A particle on a strip of four triangles with two leads

A particle hops with amplitude −1 along the bonds 1–2, 1–3, 2–3, 2–4, 3–4, 3–5, 4–5, 4–6, 5–6, and along semi-infinite chains: one at site 1 and one at site 4. The graph's sites have energies ε, and the chains' sites 0. Is the bottom of the spectrum, E₀, a bound state below the band edge −2?
  (a) ε = (1, 1, 2, 2, 2, 1)
  (b) ε = (1, 0, 3, 0, 0, 0)
  (c) ε = (0, 0, 0, 0, 1, 0)
  (d) ε = (0, 2, 1, 0, 2, 0)

Bounds are rounded outwards (lower ones down, upper ones up). Percentages come from the rounded numbers as printed.

(a) No hopping is positive, so for any positive ψ, H minus the ratios Hψ/ψ is a sum of squares. The least ratio is therefore a lower bound, even if ψ is not normalizable. Let ψ change by a factor x with each step out along a chain, where the ratio is then −x − 1/x. With x = 1 and ψ = (14, 14, 13, 15, 9, 8), Hψ on the graph is
  14 − 14 − 13 − 14 = −27, 14 − 14 − 13 − 15 = −28, 26 − 14 − 14 − 15 − 9 = −26, 30 − 14 − 13 − 9 − 8 − 15 = −29, 18 − 13 − 15 − 8 = −18, 8 − 15 − 9 = −16
The least ratio is −2 there and −2 outside, so E₀ ≥ −2. So nothing binds below the band. Long waves on a chain approach −2, so E₀ = −2.

(b) With x = 5/12 and ψ = (9, 18, 13, 28, 21, 17), Hψ is
  9 − 18 − 13 − 15/4 = −103/4, −9 − 13 − 28 = −50, 39 − 9 − 18 − 28 − 21 = −37, −18 − 13 − 21 − 17 − 35/3 = −242/3, −13 − 28 − 17 = −58, −28 − 21 = −49
The least ratio is −49/17 there and −169/60 outside, so E₀ ≥ −49/17 ≥ −2.8824.

For an upper bound, take x = 2/5 and ψ = (2, 4, 3, 7, 5, 4). A chain at site i has the amplitudes ψᵢx, ψᵢx², …, which add ψᵢ²x²/(1 − x²) to the squared norm and −2ψᵢ²x/(1 − x²) to the energy. Over the chains Σψᵢ² = 53, so ⟨H⟩ = [−2(8 + 6 + 12 + 28 + 21 + 15 + 35 + 28 + 20) + 4 + 27 − 53·(20/21)]/[119 + 53·(4/21)] = −7675/2711 ≤ −2.8310. As that is below −2, the particle binds.

Hence −2.8824 ≤ E₀ ≤ −2.8310, a gap of 6.2% of the trial state's binding energy (2.831 − 2 = 0.831). Numerically (uncertified) E₀ ≈ −2.8355, so the lower bound has 91% of the slack.

(c) With x = 3/8 and ψ = (18, 23, 27, 29, 17, 15), Hψ is
  −23 − 27 − 27/4 = −227/4, −18 − 27 − 29 = −74, −18 − 23 − 29 − 17 = −87, −23 − 27 − 17 − 15 − 87/8 = −743/8, 17 − 27 − 29 − 15 = −54, −29 − 17 = −46
The least ratio is −29/9 there and −73/24 outside, so E₀ ≥ −29/9 ≥ −3.2223.

For an upper bound, take x = 1/3 and ψ = (5, 7, 8, 8, 5, 4). Over the chains Σψᵢ² = 89, so ⟨H⟩ = [−2(35 + 40 + 56 + 56 + 64 + 40 + 40 + 32 + 20) + 25 − 89·(3/4)]/[243 + 89·(1/8)] = −6462/2033 ≤ −3.1785. As that is below −2, the particle binds.

Hence −3.2223 ≤ E₀ ≤ −3.1785, a gap of 3.7% of the trial state's binding energy (3.1785 − 2 = 1.1785). Numerically E₀ ≈ −3.1836, so the lower bound has 88% of the slack.

(d) With x = 5/11 and ψ = (13, 12, 17, 25, 12, 14), Hψ is
  −12 − 17 − 65/11 = −384/11, 24 − 13 − 17 − 25 = −31, 17 − 13 − 12 − 25 − 12 = −45, −12 − 17 − 12 − 14 − 125/11 = −730/11, 24 − 17 − 25 − 14 = −32, −25 − 12 = −37
The least ratio is −384/143 there and −146/55 outside, so E₀ ≥ −384/143 ≥ −2.6854.

For an upper bound, take x = 1/2 and ψ = (5, 4, 6, 9, 4, 5). Over the chains Σψᵢ² = 106, so ⟨H⟩ = [−2(20 + 30 + 24 + 36 + 54 + 24 + 36 + 45 + 20) + 32 + 36 + 32 − 106·(4/3)]/[199 + 106·(1/3)] = −1858/703 ≤ −2.6429. As that is below −2, the particle binds.

Hence −2.6854 ≤ E₀ ≤ −2.6429, a gap of 6.6% of the trial state's binding energy (2.6429 − 2 = 0.6429). Numerically E₀ ≈ −2.6503, so the lower bound has 83% of the slack.